The spectral gap from a supersymmetric partner

(a) On the line let W = −2e^(−2x) + e^(−x) + 4 and H₋ = −d²/dx² + W² − W′. Its gap Δ is the slowest relaxation rate of the diffusion dX = −2W(X)dt + √2·dB. Bound Δ.
(b) As in (a), with W = −2e^(−2x) + e^(−x) + 6.

Bounds are rounded outwards (lower ones down, upper ones up). Percentages come from the rounded numbers as printed.

(a) With Q = d/dx + W, H₋ = Q†Q annihilates the normalizable exp(−∫W). QQ† has the same spectrum without that zero, so Δ is the lowest level of H = QQ† = −d²/dx² + V, with V = W² + W′. Put y = e^(−x) > 0, so that y′ = −y and V = 4y⁴ − 4y³ − 11y² + 7y + 16.

The Bakry–Émery bound Δ ≥ inf 2W′ says nothing, as 2W′ = 8y² − 2y gets down to about −0.13.

For real w(x), integrating ‖ψ′ + wψ‖² by parts gives H = A†A + U, with A = d/dx + w and U = V + w′ − w². As A†A ≥ 0, Δ ≥ inf U, and a number lies under U if the difference can be written with no negative term.

With w = ay², U = (4 − a²)y⁴ − 4y³ − (2a + 11)y² + 7y + 16, and inf U is largest near a = −0.457. For w = −y²/2,
  w′ = y² and w² = y⁴/4
  U = 15y⁴/4 − 4y³ − 10y² + 7y + 16
  U − 75/8 = 15y⁴/4 − 4y³ − 10y² + 7y + 53/8 = (y − 3/2)²(15y²/4 + 29y/4 + 37/16) + (y − 19/16)² + 3/256 ≥ 0
so Δ ≥ 75/8 > 9.37.

With w = by² + a, U = (4 − b²)y⁴ − 4y³ − (2ab + 2b + 11)y² + 7y + 16 − a², and inf U is largest near a = 1.74 and b = −1.25. For w = 7/4 − 5y²/4,
  w′ = 5y²/2 and w² = 25y⁴/16 − 35y²/8 + 49/16
  U = 39y⁴/16 − 4y³ − 33y²/8 + 7y + 207/16
  U − 207/16 = 39y⁴/16 − 4y³ − 33y²/8 + 7y = y(y − 3/2)²(39y/16 + 1679/640) + (441/640)y(y − 53/42)² ≥ 0
so Δ ≥ 207/16 > 12.93.

With w = ky² + by + a, U = (4 − k²)y⁴ − (2bk + 4)y³ − (2ak + b² + 2k + 11)y² + (−2ab − b + 7)y + 16 − a², and inf U is largest near a = 1.37, b = 1.30 and k = −2.00. For w = −2y² + 21y/16 + 11/8,
  w′ = 4y² − 21y/16 and w² = 4y⁴ − 21y³/4 − 967y²/256 + 231y/64 + 121/64
  U = 5y³/4 − 825y²/256 + 133y/64 + 903/64
  U − 903/64 = 5y³/4 − 825y²/256 + 133y/64 = (5/4)y(y − 165/128)² + 67y/65536 ≥ 0
so Δ ≥ 903/64 > 14.10.

No orthogonality is needed for an upper bound on the partner. Take ψ = φ = y⁶ e^(−5y), so that ψ′/φ = 5y − 6. Averaging over the normalized φ², ⟨yⁿ⁺¹⟩/⟨yⁿ⟩ = (n + 12)/10, so ⟨y⟩ = 6/5, ⟨y²⟩ = 39/25, ⟨y³⟩ = 273/125 and ⟨y⁴⟩ = 819/250. Then
  kinetic = ⟨25y² − 60y + 36⟩ = 39 − 72 + 36 = 3
  potential = ⟨4y⁴ − 4y³ − 11y² + 7y + 16⟩ = 1638/125 − 1092/125 − 429/25 + 42/5 + 16 = 1451/125
and Δ ≤ 3 + 1451/125 = 1826/125 < 14.61.

So 14.10 ≤ Δ ≤ 14.61, a gap of 3.6% of Δ itself. Numerically (uncertified) Δ ≈ 14.331. On the same scale the lower bounds 9.37, 12.93 and 14.10 miss it by 35%, 9.8% and 1.6%, and the upper by 1.9%.

(b) Put y = e^(−x) > 0, so that y′ = −y and V = 4y⁴ − 4y³ − 19y² + 11y + 36.

The Bakry–Émery bound Δ ≥ inf 2W′ says nothing, as 2W′ = 8y² − 2y gets down to about −0.13.

With w = ay², U = (4 − a²)y⁴ − 4y³ − (2a + 19)y² + 11y + 36, and inf U is largest near a = −0.296. For w = −y²/3,
  w′ = 2y²/3 and w² = y⁴/9
  U = 35y⁴/9 − 4y³ − 55y²/3 + 11y + 36
  U − 13 = 35y⁴/9 − 4y³ − 55y²/3 + 11y + 23 = y(y − 9/5)²(35y/9 + 10) + (76/15)(y − 321/152)² + 613/1520 ≥ 0
so Δ ≥ 13.

With w = by² + a, U = (4 − b²)y⁴ − 4y³ − (2ab + 2b + 19)y² + 11y + 36 − a², and inf U is largest near a = 3.81 and b = −1.42. For w = 23/6 − 4y²/3,
  w′ = 8y²/3 and w² = 16y⁴/9 − 92y²/9 + 529/36
  U = 20y⁴/9 − 4y³ − 55y²/9 + 11y + 767/36
  U − 21 = 20y⁴/9 − 4y³ − 55y²/9 + 11y + 11/36 = y(y − 7/4)²(20y/9 + 34/9) + (11/36)(y − 1)² + y/24 ≥ 0
so Δ ≥ 21.

With w = ky² + by + a, U = (4 − k²)y⁴ − (2bk + 4)y³ − (2ak + b² + 2k + 19)y² + (−2ab − b + 11)y + 36 − a², and inf U is largest near a = 3.59, b = 1.14 and k = −2.00. For w = −2y² + 23y/20 + 143/40,
  w′ = 4y² − 23y/20 and w² = 4y⁴ − 23y³/5 − 5191y²/400 + 3289y/400 + 20449/1600
  U = 3y³/5 − 809y²/400 + 651y/400 + 37151/1600
  U − 923/40 = 3y³/5 − 809y²/400 + 651y/400 + 231/1600 = (y − 7/4)²(3y/5 + 3/260) + (343/5200)(y − 9/7)² ≥ 0
so Δ ≥ 923/40 > 23.07.

Take ψ = φ = y^(19/2) e^(−6y), so that ψ′/φ = 6y − 19/2. Averaging over the normalized φ², ⟨yⁿ⁺¹⟩/⟨yⁿ⟩ = (n + 19)/12, so ⟨y⟩ = 19/12, ⟨y²⟩ = 95/36, ⟨y³⟩ = 665/144 and ⟨y⁴⟩ = 7315/864. Then
  kinetic = ⟨36y² − 114y + 361/4⟩ = 95 − 361/2 + 361/4 = 19/4
  potential = ⟨4y⁴ − 4y³ − 19y² + 11y + 36⟩ = 7315/216 − 665/36 − 1805/36 + 209/12 + 36 = 4033/216
and Δ ≤ 19/4 + 4033/216 = 5059/216 < 23.43.

So 23.07 ≤ Δ ≤ 23.43, a gap of 1.5% of Δ itself. Numerically (uncertified) Δ ≈ 23.236. On the same scale the lower bounds 13.00, 21.00 and 23.07 miss it by 44%, 9.6% and 0.71%, and the upper by 0.83%.